A sum of squares for a Heisenberg magnet on a star with three arms

Site i has spin sᵢ and spin vector Sᵢ (ħ = 1). Enclose the lowest eigenvalue E₀ of
  H = −S₁·S₂ + S₁·S₃ − S₁·S₄, with all spins 1/2

Bounds are rounded outwards (lower ones down, upper ones up). Percentages come from the rounded numbers as printed.

The aim is to write the energy as a constant plus squares A†A, whose means cannot be negative. Write [i j] for 4Sᵢ·Sⱼ. For spins ½, [i j]² = 3 − 2[i j] and [i j][j k] + [j k][i j] = 2[i k]. H is unchanged by the site permutation (2 4). Average the ground state over the group that this generates, and write ≃ between operators that then have equal means. Let K = 4H ≃ −2[1 2] + [1 3], and take
  A₁ = 4 − 4[1 2] + [1 3] − [2 3]
    A₁² = 70 − 66[1 2] + 14[1 3] − 18[2 3]
  A₂ = 7 + 2[1 3] + [2 3] + [3 4]
    A₂² = 67 + 20[1 3] + 12[2 3] + 12[3 4] + 4[1 2] + 4[1 4] + 2[2 4] ≃ 67 + 20[1 3] + 24[2 3] + 8[1 2] + 2[2 4]
Let W = 4A₁² + 3A₂², and compare it with the energy term by term:
operator | coefficient in W | in 120K
[1 2] | 4·(−66) + 3·8 = −240 | −240
[1 3] | 4·14 + 3·20 = 116 | 120
[2 3] | 4·(−18) + 3·24 = 0 | 0
[2 4] | 3·2 = 6 | 0
1 | 4·70 + 3·67 = 481 | 0
So 120K ≃ W − 481 + 4[1 3] − 6[2 4]. As ⟨W⟩ ≥ 0 and each bracket is −3 or 1, 4E₀ ≥ (−481 − 12 − 6)/120 = −499/120 ≥ −4.1584.

For an upper bound, take the state with
  S₁ + S₄ (spin 1) and S₃ coupled to spin 1/2 up, with scalar product −1 and ⟨S₁ᶻ⟩ = ⟨S₄ᶻ⟩ = 1/3, ⟨S₃ᶻ⟩ = −1/6
  S₂ᶻ = 1/2
In a group of sites at its largest spin p, Sᵢ acts as sᵢ/p times the group's spin, and an inner bond gives sᵢsⱼ. The moments follow from a rule: if spins p and q are coupled to total spin S with Sᶻ = S, the first has the mean z component [S(S+1) + p(p+1) − q(q+1)]/(2S + 2). A bond between separate factors of the state gives ⟨Sᵢᶻ⟩⟨Sⱼᶻ⟩. This gives ⟨H⟩ = −(1/3)·(1/2) − 1/2 − 1/4 = −11/12 ≤ −0.9166.

Hence −1.0396 ≤ E₀ ≤ −0.9166, a gap of 13% of the trial energy's depth below the spectrum's mean (at 0). Numerically (uncertified) E₀ ≈ −1.0308, so the upper bound has 93% of the slack.